TM gap above band 3 of a hexagonal photonic crystal of round rods, with plane group p6

Light in the plane of an infinite crystal obeys −∇²E = (2πν)² εE, for the field perpendicular to the plane, where ν is 1 over the vacuum wavelength. The cell is spanned by two unit vectors 120° apart. With centres in fractional coordinates, ε = 12 in discs of radius 0.09 centred at (0.15, 0.35), (0.2, 0.85), (0.35, 0.2), (0.65, 0.8), (0.8, 0.15) and (0.85, 0.65); and ε = 1 elsewhere. Bound max ν₃(k) and min ν₄(k) over the Brillouin zone.

Bounds, including that on |k|, are rounded outwards (lower ones down, upper ones up). So are the percentages that bound gap/midgap, which come from the printed bounds on ν.

Wave vectors are listed in the reciprocal basis, so exp(2πi G·r) is periodic for integers G = (h, j), and |G|² = (4/3)[h² + hj + j²]. The discs fill f = 6×π×0.09²/(√3/2) ≈ 0.1763 of the cell. So ε has mean 2.939 and Fourier coefficients 11 × f F S, where F = 2J₁(x)/x at x = 2π|G| × radius, and S is the mean of exp(−2πi G·r) over the centres. These are the first few, with each entry calculated from unrounded values:

G | G² | x | F | S | coefficient
(1, 0) | 4/3 | 0.65 | 0.948 | 0.103 | 0.189
(1, 1) | 4 | 1.13 | 0.848 | −0.333 | −0.548
(2, 0) | 16/3 | 1.31 | 0.801 | −0.476 | −0.739
(1, 2) | 28/3 | 1.73 | 0.671 | 0.466 | 0.605
(2, 1) | 28/3 | 1.73 | 0.671 | 0.074 | 0.096
(3, 0) | 12 | 1.96 | 0.591 | −0.270 | −0.309
(2, 2) | 16 | 2.26 | 0.483 | 0.873 | 0.818

Write [g] for a function's matrix in the kept plane waves. Ritz's method, with [ε], gives upper bounds. By Cauchy–Schwarz, multiplication by a positive g is at least the operator that is [1/g]⁻¹ on those waves and 0 on the rest. Apply that to g = c − ε, with a constant c > 12. The omitted waves then decouple and see ε = c. So replacing [ε] by c − [1/g]⁻¹ gives lower bounds, so long as each omitted wave has |k + G|² ≥ cν².

Symmetry and time reversal leave 1/6 of the zone, a triangle with corners Γ = (0, 0), K′ = (2/3, −1/3) and K = (1/3, 1/3). There |k| ≤ 0.667, so c = (least omitted |G| − 0.667)²/0.65², rounded down, serves up to ν = 0.65. Where a coarse search puts the edges:

waves | next G² | c | ν₃ at Γ | ν₄ at M = (1/2, 0) | time
13 | 16/3 | 6.38 | ≤ 0.549, no lower bound | ≤ 0.607, no lower bound | 4 ms
43 | 52/3 | 28.9 | [0.493, 0.524] | [0.531, 0.565] | 9 ms
121 | 48 | 92.7 | [0.5139, 0.5173] | [0.5531, 0.5566] | 35 ms
349 | 388/3 | 271 | [0.51625, 0.51687] | [0.55543, 0.55609] | 0.4 s

With 349 waves, the symmetry points and corners have:

k | vacuum ν² | ν₃ | ν₄
Γ | 0, 4/3 (×6) | [0.516, 0.517] | [0.597, 0.598]
M = (1/2, 0) | 1/3 (×2), 1 (×2) | [0.487, 0.488] | [0.555, 0.557]
K′ | 4/9 (×3), 16/9 (×3) | [0.378, 0.379] | [0.610, 0.611]

The quadratic form is convex in k. So on a triangle, the top Ritz value in the centre's three lowest states is greatest at a corner, and bounds ν₃ from above. Five triangles give ν₃ ≤ 0.5501:

corners | its ν there
Γ, (1/3, −1/6), (1/6, 1/6) | 0.5472, 0.5090, 0.5090
(1/6, 1/6), (1/3, −1/6), (1/3, 1/12) | 0.4914, 0.5254, 0.4856
(1/6, 1/6), (1/3, 1/12), K | 0.4773, 0.4858, 0.3867
(1/3, −1/6), (1/2, 0), K | 0.5501, 0.4940, 0.4404
(1/3, −1/6), K′, (1/2, 0) | 0.4799, 0.3891, 0.5133

For ν₄, take the lower-bound form, replace it by its tangent in k at the centre, and add a large penalty, of rank three, on its own three lowest states there. The least eigenvalue is then at most ν₄², and concave in k, so it's least at a corner. Five triangles give ν₄ ≥ 0.5276, as the worst cell keeps the better bound that the same test gave on a larger cell, from which it was cut:

corners | its ν there | bound kept from a larger cell
Γ, (1/3, −1/6), (1/6, 1/6) | 0.5812, 0.5488, 0.5487 | –
(1/6, 1/6), (1/3, −1/6), K | 0.5751, 0.4972, 0.5875 | 0.5276 on Γ, (1/3, −1/6), K
(1/3, −1/6), (1/2, 0), (1/3, 1/12) | 0.5614, 0.5493, 0.5468 | –
(1/3, −1/6), K′, (1/2, 0) | 0.5700, 0.6026, 0.5323 | –
(1/3, 1/12), (1/2, 0), K | 0.5631, 0.5376, 0.6007 | –

Now bisect the worst cell repeatedly, each half keeping its parent's bound if that is better.

triangles | max ν₃ ≤ | min ν₄ ≥ | gap/midgap ≥ | time
1 + 1 | 0.5934 | 0.5095 | not proved | 85 ms
5 + 5 | 0.5501 | 0.5276 | not proved | 0.6 s
20 + 20 | 0.5172 | 0.5483 | 5.8% | 2.6 s
80 + 80 | 0.5169 | 0.5554 | 7.1% | 10 s

So 0.5169 < ν < 0.5554 has no TM mode. Conversely ν₃ ≥ 0.51625 at Γ and ν₄ ≤ 0.55609 at M = (1/2, 0), which encloses both edges and limits the ratio to 7.5%. Before rounding, the cutoff's uncertainty in those two levels makes up nearly all of the enclosures' combined width. Those two Ritz states hold 90% and 84% of their electric energy where ε = 12.

TE modes fill this gap: band 2 runs from below 0.499 at M = (1/2, 0) to above 0.649 at Γ.

With 151 waves and other sizes:

radius | max ν₃ | min ν₄
0.075 | [0.574, 0.580] | [0.612, 0.618]
0.085 | [0.531, 0.537] | [0.570, 0.576]
0.095 | [0.496, 0.501] | [0.534, 0.540]
0.105 | [0.466, 0.470] | [0.504, 0.508]